Young-diagram inequalities for the SU(5) diamond chain

For each n ∈ ℤ, the sites aₙ, bₙ and cₙ have five states (colours), P swaps two sites, and

H = Σₙ [4 [P(aₙ, bₙ) + P(aₙ, cₙ) + P(bₙ, aₙ₊₁) + P(cₙ, aₙ₊₁)] + P(bₙ, cₙ)].

Bound the ground-state energy per cell, e, in exact rationals.

Bounds and percentage ranges are rounded outwards (lower ends down, upper ends up), but values after ≈ are rounded to the nearest. The gap and percentages come from the printed bounds.

Averaged over n, let x = ⟨P(aₙ, bₙ) + P(aₙ, cₙ) + P(bₙ, aₙ₊₁) + P(cₙ, aₙ₊₁)⟩/4 and y = ⟨P(bₙ, cₙ)⟩, so that e = 16x + y. A block here is two groups of sites, with one coupling inside each and one between them. The sum P(A) of all swaps in a group equals Σ(column − row) over the boxes of its Young diagram, which has at most five rows and is written by row lengths. The swaps across are P(A; B) = P(A ∪ B) − P(A) − P(B), and α⊗β → γ gives the diagrams of A, B and A ∪ B. A block's lowest level, averaged over its images under the lattice's symmetries, is a linear inequality on the means, and a linear program combines these.

Single bonds give x ≥ −1 and y ≥ −1, so e ≥ −16 − 1 = −17. Such blocks of three, four, five or six gain nothing in x and y alone.

Bring in the uncoupled p = ⟨P(aₙ, aₙ₊₁)⟩, which must cancel in the end:
- 2P(a₁, a₂; b₁) − P(a₁, a₂) is least for [11]⊗[1] → [111], at 2(−3 + 1) − (−1) = −3, tied with [2]⊗[1] → [21], so 4x − p ≥ −3.
- P(a₁, b₁, c₁, b₂, c₂; a₂) is least for [2111]⊗[1] → [21111], at −9 + 5 = −4, so 4x + p ≥ −4.
Then e = 2(4x − p) + 2(4x + p) + y ≥ −6 − 8 − 1 = −15. An optimal point is x = −7/8, y = −1, p = −1/2.

All two-group blocks of up to six among seven consecutive sites (ordered a₁, b₁, c₁, a₂, …), with 9 unknowns, give e ≥ −163/11 ≈ −14.8182 from 6 inequalities, a separate certificate that is not printed. The uncoupled p was picked with hindsight, by trying subsets of the means in this program's certificate.

From above, take products of antisymmetrized blocks. A swap is −1 inside one, and between blocks its mean is the chance of equal colours. Periods of 1, 2, 3 and 4 cells were searched.
- Single sites, repeated every cell: give colour 1 to a₁, colour 2 to b₁ and colour 3 to c₁. Then x = 0 and y = 0, so e ≤ 0.
- Pairs, repeated every four cells: antisymmetrize a₁b₁ in colours {1, 2}, c₁a₂ in colours {3, 4}, b₂c₂ in colours {1, 2}, a₃b₃ in colours {3, 4}, c₃a₄ in colours {1, 2} and b₄c₄ in colours {3, 4}. Then x = (−4×1 + 12×0)/16 = −1/4 and y = (2×0 − 2×1)/4 = −1/2, so e ≤ −9/2 = −4.5.
- Up to five sites, repeated every three cells: antisymmetrize a₁b₁c₁a₂ in colours {1, 2, 3, 4} and b₂c₂a₃b₃c₃ in a singlet. Then x = (−8×1 + 4×1/5)/12 = −3/5 and y = −1, so e ≤ −53/5 = −10.6.

Numerically, weighted clusters of 7 sites certify e ≥ −14.075 (0.1 s for the best cluster tried), and a matrix-product state of bond dimension 32 certifies e ≤ −12.469 (23 s). The gap between the rational bounds −163/11 (from all two-group blocks) and −53/5 is 4.22, about 27% of the best upper bound's depth below the infinite-temperature energy of 3.4. By the numerical bounds, the rational lower bound's own error is 17 to 56% of that gap.

The matrix-product state has x = −0.717, y = −0.995 and p = −0.168 (uncertified).